A moment hierarchy for Cr₁₈ as a ring of 18 with second-neighbour bonds

All 18 sites are Cr³⁺ (s = 3/2). H = Σ J Sᵢ·Sⱼ over 36 bonds (model values, cm⁻¹):
J = 16 on the path 1–2–…–18, 1–18
J = 8 on 1–3, 1–17, 2–4, 2–18, 3–5, 4–6, 5–7, 6–8, 7–9, 8–10, 9–11, 10–12, 11–13, 12–14, 13–15, 14–16, 15–17, 16–18
It has 6.9×10¹⁰ states and 36 site symmetries. Enclose its ground-state energy E₀.

Bounds are rounded outwards (lower ones down, upper ones up). Gaps and percentages come from the printed bounds.

Luttinger–Tisza. The matrix J has det(x − J) = (x + 24)²(x + 16)(x − 8)²(x − 48)(x³ − 576x − 4608)²(x³ − 1344x − 18944)². Its lowest eigenvalue is −24 (2-fold), so J + μ ⪰ 0 for μ = 24. Then H + ½Σ μSᵢ² is a sum of squares, and E₀ ≥ −½Σ μ s(s+1) = −½(18×24×3.75) ≥ −810.00. With s² instead, unentangled states have ⟨H⟩ ≥ −486.00.

Or split H into solvable pieces and their symmetry images, and add up the minima. S(A) sums the spins on the sites A:
  4 S(1,2,3)² ≥ 4×(1/2)×(3/2) = 3 [18 images]
Pairs in several pieces get their full J: 2×8 = 16 on 1–2 (and pairs equivalent by symmetry). Subtract the squares' s(s+1) terms, 216×3.75 = 810. So E₀ ≥ 18×3 − 810 = −756. Luttinger–Tisza's optimum would make 4 S(1,2,3)² ≈ 0.0, below its minimum.

Matrix-product states of spin 0 keeping 10, 30, 100 and 300 multiplets (17 s) certify E₀ ≤ −624.18, −630.03, −632.17 and −632.32. From below, minimize ⟨H⟩ over moments that obey ⟨O†O⟩ ≥ 0 for O in a growing span of operators, and two commutator conditions that any ground state meets. Quadratics are Sᵢ·Sⱼ, Sᵢ×Sⱼ and the symmetric traceless tensors SᵢᵃSⱼᵇ (also with i = j). Gaps are relative to the best trial energy, −632.32:
  the identity and the 18 spins, which is Luttinger–Tisza with the best μ (9 moments, <0.1 s): E₀ ≥ −810.00, gap 28%
  + quadratics on the 36 bonds (103 moments, 0.3 s): E₀ ≥ −666.17, gap 5.4%
  + quadratics on 72 pairs within distance 2 (247 moments, 0.2 s): E₀ ≥ −658.65, gap 4.2%
  + quadratics on all 153 pairs (398 moments, 0.6 s): E₀ ≥ −655.46, gap 3.7%
  + ⟨[H, Sᵢ·Sⱼ×Sₖ]⟩ = 0 (398 moments, 0.5 s): E₀ ≥ −655.09, gap 3.6%
  + ⟨[O†, [H, O]]⟩ ≥ 0 (398 moments, 2 s): E₀ ≥ −651.59, gap 3.0%
  + Sᵢ(Sⱼ·Sₖ) and Sᵢ·Sⱼ×Sₖ on connected sites (1651 moments, 9 s): E₀ ≥ −642.15, gap 1.6%
So −35.675 ≤ E₀/18 ≤ −35.128. Entanglement gains at least −486 + 632.32 = 146.32 cm⁻¹, and the enclosure's width, 9.83, is 6.7% of that.

The quadratics gain 154.54 in reaching −655.46. That bound falls to −670.48 (10% of the gain lost) without Sᵢ·Sⱼ, falls to −754.88 (64% of the gain lost) without Sᵢ×Sⱼ and falls to −656.26 (under 1% of the gain lost) without the tensors.

Uncertified mean ⟨Sᵢ·Sⱼ⟩ in the last relaxation (trial state in brackets), for 135 of the 153 pairs:
  distance 1: −1.98 (−1.79) on 18 pairs like 1–2, −0.50 (−0.82) on 18 pairs like 1–3
  distance 2: 1.33 (1.52) on 18 pairs like 1–4, −0.90 (−0.84) on 18 pairs like 1–5
  distance 3: −0.12 (−0.44) on 18 pairs like 1–6, 0.69 (1.01) on 18 pairs like 1–7
  distance 4: −0.47 (−0.54) on 18 pairs like 1–8
  distance 5: 0.48 (0.90) on 9 pairs like 1–10
The pieces' gap of 20% arises as the trial state's unrounded correlations give 4 S(1,2,3)² ≈ 9.9 against 3.

With ⟨H⟩ at most the trial energy, quadratics and commutators certify that in any ground state ⟨Sᵢ·Sⱼ⟩, averaged over the 18 pairs like 1–3, is in [−1.49, 0.6], which leaves its sign open. Likewise S(S+1) ≤ 9.8, so the total spin is at most 2.